Boundary terms in a cluster bound for the t–J model on the dice lattice at n = 1/2

Spin-½ electrons move on an infinite two-dimensional lattice with sites A, B and C in each cell, and the operators c are projected so that no site is doubly occupied. Each cell's bonds, with the far end's cell offset in brackets, are A–B, B–A(1,0), C–A(1,0), B–A(0,1), C–A(0,1), C–A(1,1). Coordination numbers are 6 for A, and 3 for B and C.

  H = Σ_bonds [−t T_ij + J(S_i·S_j − (1/4) n_i n_j)],

with T_ij = Σ_σ (c†_iσ c_jσ + h.c.), n_i = n_i↑ + n_i↓ and S_i the spin at i. Here t = 1 and J = 1.5. There are n = 1/2 electrons per site, or 3/2 per cell, and e is the ground-state energy per site.

Take the cluster B00 C00 A01 B01 A10, with sites numbered 1 to 5 in that order. Sites are named by position, so B10 is site B of cell (1,0). Which equalities between the means of equivalent operators raise its lower bound on e most, starting from equal weights?

Bounds are rounded outwards (lower ones down, upper ones up). Gaps and percentages come from the printed numbers.

Averaging a ground state over the lattice's symmetries keeps its energy and gives equivalent terms equal means. The equivalent sites are B ~ C. So if a cluster operator h has the same total coefficient, for each type of term, as one cell of H − μ Σ n_i, then 3e − 1.5μ = ⟨h⟩, which is at least the lowest level λ of h over all sectors of particle number and Sᶻ. Each bound has its own best μ, and a cluster's means refer to a mixture of the lowest states of h with the right density. The cluster has the bonds 13 15 23 25 34. Equal weights give
  h = −1.2(T_13 + T_15 + T_23 + T_25 + T_34) + 1.8(S_1·S_3 + S_1·S_5 + S_2·S_3 + S_2·S_5 + S_3·S_4) − 0.45(n_1 n_3 + n_1 n_5 + n_2 n_3 + n_2 n_5 + n_3 n_4) − μ[0.5(n_3 + n_5) + (2/3)(n_1 + n_2 + n_4)],
and e ≥ −1.6976 at μ ≈ −1.10. The largest sector has 30 states. Some of the means that should agree are (uncertified)
  T_13 0.507, T_15 0.483, T_23 0.507, T_25 0.483, T_34 0.552;
  S_1·S_3 −0.187, S_1·S_5 −0.194, S_2·S_3 −0.187, S_2·S_5 −0.194, S_3·S_4 −0.033;
  n_1 n_3 0.331, n_1 n_5 0.342, n_2 n_3 0.331, n_2 n_5 0.342, n_3 n_4 0.044;
  n_3 0.620, n_5 0.604;
  n_1 0.578, n_2 0.578, n_4 0.177.

Upper bounds come from trial states. Uncorrelated sites, filled at random, have energy −0.1875. A Fermi sea with one fixed spin direction on each site in a doubled cell (a net spin of 0.08 per site, densities that differ by up to 0.82 on equivalent sites) gives e ≤ −0.8603. Separate strips holding 8/9 of the bonds, in matrix-product states of bond dimension 120, give e ≤ −1.1104. A gap is the distance from a lower bound to −1.1104, relative to the energy −0.1875 + 1.1104 = 0.9229 gained over the uncorrelated sites.

If operators F and G are equivalent in the lattice, a multiple of F − G may be added to h, and the best one forces ⟨F⟩ = ⟨G⟩. We write S_ij = ½ c†_i σ c_j + h.c. (σ being the Pauli matrices). For the five types of operator whose means disagree most, among simple ones on up to three orbitals, imposing just the most violated relation gives
  n_2 − n_4, with mean 0.401: e ≥ −1.6759;
  n_2 n_5 − n_3 n_4, with mean 0.298: e ≥ −1.6797;
  n_1 n_2 − n_2 n_4, with mean 0.254: e ≥ −1.6793;
  n_1 n_2 n_5 − n_2 n_3 n_4, with mean 0.237: e ≥ −1.6797;
  n_2 T_34 − n_4 T_23, with mean 0.222: e ≥ −1.6790.
Each step below makes such trials and keeps the best, reoptimizing all coefficients. An arrow is a translation, and ~ another symmetry.
step | F | G | their sites | ⟨F⟩, ⟨G⟩ before | both after | lower bound | its rise as a share of the starting gap
1 | n_2 | n_4 | C00 ~ B01 | 0.578, 0.177 | 0.447 | −1.6759 | 3.7%
2 | T_12 | T_24 | B00 C00 ~ C00 B01 | 0.590, 0.283 | 0.460 | −1.6675 | 1.4%
3 | S_5·S_12 | S_3·S_24 | A10 B00 C00 ~ A01 C00 B01 | −0.113, −0.206 | −0.165 | −1.6567 | 1.8%
4 | S_2·S_3 | S_1·S_5 | C00 A01 ~ B00 A10 | −0.091, −0.201 | −0.129 | −1.6458 | 1.9%
5 | S_4·S_23 | S_1·S_25 | B01 C00 A01 ~ B00 C00 A10 | −0.122, −0.178 | −0.147 | −1.6417 | 0.7%
6 | T_15 | T_13 | B00 A10 ~ B00 A01 | 0.670, 0.501 | 0.567 | −1.6352 | 1.1%
7 | S_1·S_3 | S_2·S_5 | B00 A01 ~ C00 A10 | −0.100, −0.151 | −0.125 | −1.6338 | 0.2%
8 | n_1 T_24 | n_4 T_12 | B00 C00 B01 ~ B01 B00 C00 | 0.172, 0.138 | 0.168 | −1.6325 | 0.2%
9 | n_1 n_2 n_5 | n_2 n_3 n_4 | B00 C00 A10 ~ C00 A01 B01 | 0.100, 0.062 | 0.075 | −1.6307 | 0.3%
10 | T_25 | T_34 | C00 A10 ~ A01 B01 | 0.593, 0.524 | 0.560 | −1.6292 | 0.3%
11 | n_3 T_25 | n_5 T_23 | A01 C00 A10 ~ A10 C00 A01 | 0.312, 0.287 | 0.308 | −1.6286 | 0.1%
12 | n_2 T_13 | n_1 T_23 | C00 B00 A01 ~ B00 C00 A01 | 0.231, 0.216 | 0.226 | −1.6279 | 0.1%

Steps 2, 3, 5, 8, 9, 11 and 12 bring in operators that h did not contain. Rounded to three decimals, the final certificate, at μ = −0.902, adds to h
  0.097(n_2 − n_4) + 0.741(T_12 − T_24) + 1.104(S_5·S_12 − S_3·S_24) + 0.42(S_2·S_3 − S_1·S_5) + 0.61(S_4·S_23 − S_1·S_25) + 0.381(T_15 − T_13) + 0.282(S_1·S_3 − S_2·S_5) + 0.268(n_1 T_24 − n_4 T_12) + 0.467(n_1 n_2 n_5 − n_2 n_3 n_4) + 0.15(T_25 − T_34) + 0.076(n_3 T_25 − n_5 T_23) + 0.272(n_2 T_13 − n_1 T_23).
With 0, 1, 2, … electrons the lowest levels are about 0.00, −2.10, −3.531, −3.530, −3.531, −3.45. The proved minimum gives e ≥ [−3.5307 − 0.902 × 1.5]/3 = −1.6279.

Optimizing the weights of H's terms imposes 15 relations and gives −1.6639. Whole families add to that:
family | more relations | lower bound | share of that gap closed
+ n_k T_ij | 13 | −1.6404 | 4.2%
+ S_k·S_ij | 13 | −1.6470 | 3.1%
+ n_k S_i·S_j | 13 | −1.6500 | 2.5%
+ T_ij | 1 | −1.6548 | 1.6%
+ S_i·S_j | 1 | −1.6587 | 0.9%
+ n_k n_i n_j | 3 | −1.6628 | 0.2%
+ n_i n_j | 1 | −1.6635 | 0.1%
+ the families on up to two orbitals together | 3 | −1.6511 | 2.3%
+ the families on up to three orbitals together | 45 | −1.6199 | 7.9%
The single families' largest mismatches at the optimized weights are n_3 T_12 0.308 against n_3 T_24 0.185; S_2·S_34 −0.131 against S_2·S_13 −0.177; n_1 S_2·S_4 −0.006 against n_4 S_1·S_2 −0.024; T_12 0.567 against T_24 0.389; S_2·S_4 −0.037 against S_1·S_2 −0.081; n_1 n_2 n_5 0.054 against n_1 n_2 n_3 0.044; n_2 n_4 0.176 against n_1 n_2 0.162.
The last row took 0.3 s from a warm start, and the twelve chosen relations reach 90% of its gain over their starting point.

The gap 0.5095 of the best bound splits among the terms of H by the difference of their uncertified means:
term | coefficient per site | mean in the bound | in the best trial state | part of the gap
T_ij | −2 | 0.54597 | 0.35780 | 0.376
S_i·S_j | 3 | −0.12044 | −0.06927 | 0.154
n_i n_j | −0.75 | 0.22208 | 0.24936 | −0.020

Result: −1.6199 ≤ e ≤ −1.1104, a gap of 55%. The lower bound comes from adding the families on up to three orbitals together, by a separate certificate that is not shown. The best mean-field energy found, −0.8603, is too high by 0.2501 to 0.7596.